A particle in a wavy disc with the harmonics 1, 3 and 6

A hard wall follows (ρ cos t, ρ sin t), with ρ = 1 + 0.2 cos t − 0.05 cos 3t + 0.05 cos 6t. Bound the lowest eigenvalue λ of the continuum −∇² inside.

Bounds, including those on the sums u and v, are rounded outwards (lower ones down, upper ones up). Percentages come from the printed bounds.

The area is 1.0225π, so Faber–Krahn gives λ ≥ 5.655. In polar coordinates, these two sums solve −∇²ψ = k²ψ exactly, for k = 2.34 and 2.46:

u = J₀(2.34r) + 0.45 J₁(2.34r) cos θ + 0.03 J₂(2.34r) cos 2θ − 0.29 J₃(2.34r) cos 3θ + 0.29 J₄(2.34r) cos 4θ − 1.1 J₅(2.34r) cos 5θ + 13 J₆(2.34r) cos 6θ
v = J₀(2.46r) + 0.55 J₁(2.46r) cos θ + 0.08 J₂(2.46r) cos 2θ − 0.3 J₃(2.46r) cos 3θ + 0.27 J₄(2.46r) cos 4θ − 0.97 J₅(2.46r) cos 5θ + 9.4 J₆(2.46r) cos 6θ

Along the part of the wall that symmetry doesn't repeat, with each term rounded to three decimals and left out if that gives zero:

t | r | u on the wall | v on the wall
0° | 1.200 | −0.188 + 0.183 + 0.014 − 0.080 + 0.031 − 0.036 + 0.104 = 0.028 | −0.243 + 0.196 + 0.039 − 0.090 + 0.034 − 0.039 + 0.098 = −0.005
15° | 1.158 | −0.147 + 0.191 + 0.012 − 0.052 + 0.014 − 0.008 = 0.010 | −0.204 + 0.209 + 0.033 − 0.060 + 0.015 − 0.009 = −0.016
30° | 1.123 | −0.110 + 0.180 + 0.007 − 0.013 + 0.023 − 0.072 = 0.015 | −0.170 + 0.201 + 0.019 − 0.014 + 0.025 − 0.069 = −0.008
45° | 1.177 | −0.166 + 0.135 + 0.054 − 0.029 + 0.023 = 0.017 | −0.222 + 0.147 + 0.062 − 0.032 + 0.025 = −0.020
60° | 1.200 | −0.188 + 0.092 − 0.007 + 0.080 − 0.016 − 0.018 + 0.104 = 0.047 | −0.243 + 0.098 − 0.019 + 0.090 − 0.017 − 0.019 + 0.098 = −0.012
75° | 1.087 | −0.070 + 0.057 − 0.012 + 0.046 + 0.011 − 0.022 = 0.010 | −0.131 + 0.064 − 0.032 + 0.053 + 0.012 − 0.025 = −0.059
90° | 0.950 | 0.098 − 0.012 + 0.014 − 0.028 = 0.072 | 0.036 − 0.034 + 0.016 − 0.027 = −0.009
105° | 0.913 | 0.146 − 0.066 − 0.010 − 0.031 + 0.006 + 0.010 = 0.055 | 0.085 − 0.078 − 0.028 − 0.036 + 0.007 + 0.011 = −0.039
120° | 0.900 | 0.163 − 0.128 − 0.006 − 0.042 − 0.006 + 0.005 + 0.021 = 0.007 | 0.103 − 0.152 − 0.016 − 0.049 − 0.007 + 0.005 + 0.020 = −0.096
135° | 0.823 | 0.267 − 0.185 − 0.024 − 0.009 − 0.005 = 0.044 | 0.209 − 0.224 − 0.028 − 0.010 − 0.005 = −0.058
150° | 0.777 | 0.330 − 0.227 + 0.005 − 0.003 − 0.004 − 0.009 = 0.092 | 0.275 − 0.277 + 0.013 − 0.004 − 0.005 − 0.009 = −0.007
165° | 0.842 | 0.241 − 0.251 + 0.009 + 0.025 + 0.005 + 0.002 = 0.031 | 0.183 − 0.303 + 0.026 + 0.030 + 0.005 + 0.002 = −0.057
180° | 0.900 | 0.163 − 0.255 + 0.011 + 0.042 + 0.012 + 0.010 + 0.021 = 0.004 | 0.103 − 0.305 + 0.032 + 0.049 + 0.013 + 0.011 + 0.020 = −0.077

A fine grid with a bound on the second derivative proves u ≥ 0.0040 and v ≤ −0.0047 on the whole wall. As v(0) = 1, a nodal domain of v lies inside, so λ ≤ 2.46² = 6.0516. If u were negative somewhere inside, that nodal domain would have the level 2.34², and so by Faber–Krahn an area of at least 1.056π. The area 1.0225π is too small. So u is positive, and by Barta λ ≥ 2.34² = 5.4756, which falls short of the first bound. Linear programs for the coefficients, which must leave a margin for the gaps in the grid, give:

highest order | lower | upper | gap/upper | time
0 | 3.97 | 9.61 | 59% | 0.1 s
1 | 4.72 | 6.46 | 27% | 0.3 s
2 | 4.75 | 6.35 | 25% | 0.3 s
4 | 5.21 | 6.27 | 17% | 0.3 s
7 | 5.60 | 5.97 | 6.2% | 0.6 s
11 | 5.72 | 5.84 | 2.1% | 1.1 s
17 | 5.760 | 5.807 | 0.81% | 1.2 s

The best lower bound, 5.760, beats Faber–Krahn by 1.9%.